Is there a gap in a weighted Fredkin chain?

Each site of an infinite chain has the states |u⟩, |d⟩, and H = Σhᵢ, where hᵢ acts on 3 consecutive sites as P₁ + P₂, with orthogonal projectors on
P₁: |udu⟩ − 3|uud⟩
P₂: |dud⟩ − 3|udd⟩
Bound Δ, the infimum of the positive spectrum over all finite defects and domain walls between zero-energy states.

All bounds are rounded outwards (lower ones down, upper ones up). The percentage width comes from the printed bounds.

The moves conserve the count N(d). Up to period 3, the repeating patterns on which no term acts are u and d.

Upper bounds. H maps a finite defect in such patterns only to other shapes and positions of it, and any positive level among these is at least Δ (z is the Bloch phase per step, tried at ±1). A search of hundreds of defects for low levels gave this example:
- …uuu d uuu… only hops, in steps of 1. On it 10H = 10 − 3z − 3z⁻¹. At z = 1 this is 2/5.

On 4 sites, h₁+h₂ splits the strings on which it acts into connected classes:
uuud uudu uduu (and 1 more with this spectrum): [[9,−3,0], [−3,10,−3], [0,−3,1]]/10, eigenvalues 0, 7/10, 13/10
uudd udud: [[9,−3], [−3,1]]/5, eigenvalues 0, 2
uddu duud dudu: [[9,0,−3], [0,9,−3], [−3,−3,2]]/10, eigenvalues 0, 9/10, 11/10

On 5 sites, h₁+h₂+h₃ has these classes:
uuuud uuudu uuduu uduuu (and 1 more with this spectrum): [[9,−3,0,0], [−3,10,−3,0], [0,−3,10,−3], [0,0,−3,1]]/10, characteristic polynomial x(x − 1)(50x² − 100x + 41), eigenvalues 0, (10 − 3√2)/10, 1, (10 + 3√2)/10
uuudd uudud uuddu uduud ududu (and 1 more with this spectrum): [[18,−6,0,0,0], [−6,11,0,−3,0], [0,0,18,0,−6], [0,−3,0,10,−3], [0,0,−6,−3,3]]/10, characteristic polynomial x(2500x⁴ − 15000x³ + 31775x² − 27600x + 8109), eigenvalues 0, 0.622, 1.19, 2.02, 2.17
udduu duuud duudu duduu (and 1 more with this spectrum): [[9,0,0,−3], [0,9,−3,0], [0,−3,10,−3], [−3,0,−3,2]]/10, characteristic polynomial x(x − 1)(10x² − 20x + 9), eigenvalues 0, (10 − √10)/10, 1, (10 + √10)/10

A short certificate, checked exactly, is M = 0.5{h₁,h₂} + 0.5{h₂,h₃} + {h₁,h₃} + ΣᵢΣ_P aᵢ(P) Pᵢ ≥ 0, where h = ΣP:
projector | a₁, a₂, a₃ | 1 − Σa
P₁ | 0.4, 0.13, 0.35 | 0.12
P₂ | 0.3, 0.13, 0.45 | 0.12
The anticommutators have total weight 1 at each distance up to 2, as in H², and farther terms commute and have products ≥ 0. So the translates of M add up to at most H² − 0.12H, and Δ ≥ 0.12.

Lower bounds. Let εₘ be the least nonzero level of m consecutive terms with open ends. Terms more than 2 apart commute, so their products are ≥ 0, and ‖h‖ ≤ 1. Squaring the block and adding its translates, as Knabe did, then gives Δ ≥ (mεₘ − 2²)/(m − 2), which no length below makes positive. More flexibly, a semidefinite program makes Σᵢⱼhᵢhⱼ/(m − |i − j|) − γΣhᵢ/m + Y⊗1 − 1⊗Y ≥ 0 on the block, where Y acts on the excited states of m − 1 terms, within each class of strings that they connect. Over all translates Y cancels and only distant products are missing, so H² ≥ γH and Δ ≥ γ.
m | largest matrix | εₘ ≥ | in the class of | unknowns in Y | γ | seconds
3 | 5 | 0.5757 | uuuud | 10 | 0.179 | 0.03
4 | 9 | 0.5145 | uuuuud | 44 | 0.318 | 0.06
5 | 14 | 0.4803 | uuuuuud | 168 | 0.327 | 0.1
6 | 28 | 0.4594 | uuuuuuud | 636 | 0.335 | 0.4
7 | 48 | 0.4358 | uuuuudddd | 2322 | 0.336 | 5
8 | 90 | 0.4208 | uuuuuudddd | 8564 | 0.337 | 93
9 | 165 | 0.4055 | uuuuuuddddd | – | not run | 0.2

What mattered at m = 6. Each version of that inequality is limited by a worst block state (uncertified), whose products at distance 0, 1, … add up to about the best γ, in units of its energy. With Y = 0 it has 14, 12, 24, 24, 12, 14% of its energy on successive terms (averaged over degenerate states), whereas Y forces equal shares.
version | % of its energy in the leading parts of h | products by distance | γ
Y = 0 | P₁: 50, P₂: 50 | 1.000, −0.131, −0.646, 0.004, 0.004, ≈0 | 0.231
no products beyond distance 2 | P₁: 50, P₂: 50 | 1.000, −0.072, −0.625 | 0.302
full | P₁: 50, P₂: 50 | 1.000, −0.061, −0.616, 0.008, 0.004, ≈0 | 0.335

So 0.337 ≤ Δ ≤ 2/5, a width of 16% of the upper bound.